Heat-bath dynamics of the paths of a 4-state Markov chain

A doubly infinite sequence of the letters a, b, c, d is a stationary Markov chain, whose transition matrix is [[2,1,3,0], [4,0,2,0], [3,0,2,1], [1,2,2,1]]/6. At rate 1 each site is redrawn given all the others. Bound the generator's gap Δ in equilibrium.

All bounds are rounded outwards (lower ones down, upper ones up). The percentage width comes from the printed bounds, as does the percentage after “at least”, which is rounded down.

Minus the generator is H = Σhᵢ, with projectors hᵢ = 1 − (conditional average over site i). In each context, with a dot for that site, the odds of a:b:c:d are
4:4:9:0 in a·a
3:1:3:0 in a·c
4:0:3:0 in b·a
3:0:1:0 in b·c
6:0:6:1 in c·a
3:0:0:2 in c·b
9:0:4:2 in c·c
0:0:2:1 in c·d d·d
2:8:6:1 in d·a
1:0:0:2 in d·b
3:4:4:2 in d·c
Elsewhere its value is forced.
The moves connect all fillings of 2 or more sites, so only constants are invariant.

Path coupling gives Δ ≥ κ if a one-site difference between two copies always heals faster, by κ, than it spreads. The same update rule extends to forbidden configurations, so the copies may pass through those. The difference heals at rate 1, and spreads at the total variation by which it shifts a neighbour's law. When the site beyond is a, b, c, d, that is:
difference | left | right | worst total
a/b | 13/17, 3/7, 6/13, 14/17 | 40/119, 0, 9/28, 0 | 138/119
a/c | 23/119, 5/28, 38/195, 46/221 | 67/221, 2/5, 32/105, 1/3 | 672/1105
a/d | 8/17, 4/7, 6/13, 10/17 | 5/17, 2/3, 29/91, 1/3 | 64/51
b/c | 4/7, 1/4, 4/15, 8/13 | 10/91, 2/5, 3/20, 1/3 | 66/65
b/d | 1, 1, 2/3, 2/3 | 9/17, 2/3, 27/52, 1/3 | 5/3
c/d | 4/7, 3/4, 3/5, 7/13 | 8/17, 4/15, 24/65, 0 | 83/68
So κ = 1 − 5/3 = −2/3, which fails.

H² is H plus anticommutators, and only nearby ones can be negative. They obey {hᵢ,hⱼ} ≥ −c(hᵢ + hⱼ), with c the largest canonical correlation below 1 between the two sites, given the rest. The leading cases, one for each nonzero value:
context | joint weights | c²
a··a | [[8,8,18,0], [8,0,6,0], [18,0,18,3], [0,0,0,0]] | 184093x² − 42764x + 916 = 0, x = 0.208
a··b | [[4,0,0,0], [4,0,0,0], [9,0,0,6], [0,0,0,0]] | 16/85
a··d | [[0,0,6,0], [0,0,2,0], [0,0,6,3], [0,0,0,0]] | 4/21
b··b | [[4,0,0,0], [0,0,0,0], [3,0,0,2], [0,0,0,0]] | 8²/(4·5·7·2) = 8/35
b··d | [[0,0,6,0], [0,0,0,0], [0,0,2,1], [0,0,0,0]] | 6²/(6·3·8·1) = 1/4
c··b | [[6,0,0,0], [0,0,0,0], [6,0,0,4], [1,0,0,2]] | 148/585
c··d | [[0,0,9,0], [0,0,0,0], [0,0,4,2], [0,0,2,1]] | 1/5
d··a | [[4,4,9,0], [16,0,12,0], [12,0,12,2], [2,8,6,1]] | 0.332
d··b | [[2,0,0,0], [8,0,0,0], [6,0,0,4], [1,0,0,2]] | 236/765
d··c | [[6,2,6,0], [24,0,8,0], [18,0,8,4], [3,4,4,2]] | 904995x³ − 295781x² + 17757x − 144 = 0, x = 0.251
So c ≤ 0.577: H² ≥ (1 − 2c)H has coefficient −0.154 and fails.

The transfer matrix on a, b, c, d is [[2,1,3,0], [4,0,2,0], [3,0,2,1], [1,2,2,1]]/6. From (3x + 1)(x − 1)(36x² − 6x + 1) = 0 its top eigenvalue is 1, with left vector (26, 6, 25, 5) and right (1, 1, 1, 1). So P(aa) = 13/93, P(ab) = 13/186, P(ac) = 13/62, P(ba) = 2/31, P(bc) = 1/31, P(ca) = 25/124, P(cc) = 25/186, P(cd) = 25/372, P(da) = 5/372, P(db) = 5/186, P(dc) = 5/186, P(dd) = 5/372.

Upper bounds. A test function Σₓe^(ikx)uₓ gives Δ ≤ f/S, its Dirichlet form over its variance, per site. Below, [w] is 1 where the string w occurs and 0 elsewhere. For u = [a] − [b] at k = π, f sums probability × rate × |change|² over one direction of each move that contributes: a(b→a)a 13/279 × 4/17 × 4; a(b→a)c 13/558 × 3/7 × 4; a(c→a)a 13/124 × 4/17 × 1; a(c→a)c 13/186 × 3/7 × 1; a(c→b)a 13/124 × 4/17 × 1; a(c→b)c 13/186 × 1/7 × 1; b(c→a)a 1/62 × 4/7 × 1; b(c→a)c 1/93 × 3/4 × 1; c(c→a)a 25/372 × 6/13 × 1; c(c→a)c 25/558 × 3/5 × 1; c(d→a)a 25/2232 × 6/13 × 1; c(d→a)b 25/1116 × 3/5 × 1; c(d→a)c 25/1116 × 3/5 × 1; d(b→a)a 5/279 × 2/17 × 4; d(b→a)c 5/558 × 3/13 × 4; d(c→a)a 5/372 × 2/17 × 1; d(c→a)c 5/558 × 3/13 × 1; d(c→b)a 5/372 × 8/17 × 1; d(c→b)c 5/558 × 4/13 × 1; d(d→a)a 5/2232 × 2/17 × 1; d(d→a)b 5/1116 × 1/3 × 1; d(d→a)c 5/1116 × 3/13 × 1; d(d→b)a 5/2232 × 8/17 × 1; d(d→b)c 5/1116 × 4/13 × 1. S is the Fourier sum of the covariances at all distances, and both come from unrounded values. The best few distinct bounds from each length of string, with k the best multiple of π/2 or π/3 for each u:
u | mean | covariance at distance 0, 1, … | k | S | f | Δ ≤
[a] | 13/31 | 234/961, −104/2883, 767/34596 | π | 507/1333 | 0.1934 | 0.509
[a] − [b] | 10/31 | 396/961, −569/5766, 505/11532 | π | 984/1333 | 0.315 | 0.427
[a] − [c] | 1/62 | 3161/3844, −132/961, 0.0571 | π | 1696/1333 | 0.660 | 0.519
[c] − [d] | 10/31 | 365/961, −145/2883, 275/34596 | π | 685/1333 | 0.3036 | 0.591
[ac] | 13/62 | 637/3844, −169/3844, 65/7688 | π | 767/2666 | 0.2427 | 0.844
[ba] | 2/31 | 58/961, −4/961, 26/8649 | π | 106/1333 | 0.0624 | 0.785
Optimizing u on 2, 3, 4, 5 sites (8, 24, 72, 216 parameters, 0.2 s) gives Δ ≤ 0.3340, 0.32837, 0.32801, 0.32799 at k = π.

Lower bounds. Let εₘ be the least nonzero level of m consecutive terms with the worst fixed boundary. Terms more than 1 apart commute, so their products are ≥ 0, and ‖h‖ ≤ 1. Squaring the block and adding its translates, as Knabe did, then gives Δ ≥ (mεₘ − 1)/(m − 1). Gosset and Mozgunov's weights j(m + 1 − j) on the terms give (35/32)(ε₅ − 1/7) at m = 5. A semidefinite program also finds a γ for which H² − γH splits into positive m-term pieces and positive distant products, so Δ ≥ γ.
m | largest matrix | εₘ ≥ | that boundary | Knabe | Gosset–Mozgunov | unknowns in the program | γ | seconds
2 | 12 | 0.4239 | d…a | none | none | 30 | 0.244 | 0.07
3 | 36 | 0.4239 | d…a | 0.135 | 0.172 | 376 | 0.3216 | 0.2
4 | 108 | 0.3856 | d…a | 0.1808 | 0.220 | 3708 | 0.32741 | 14
5 | 324 | 0.3723 | d…a | 0.215 | 0.250 | – | not run | 0.3

So 0.32741 ≤ Δ ≤ 0.32799, a width of 0.18% of the upper bound. The level ε₅ exceeds Δ by at least 13%.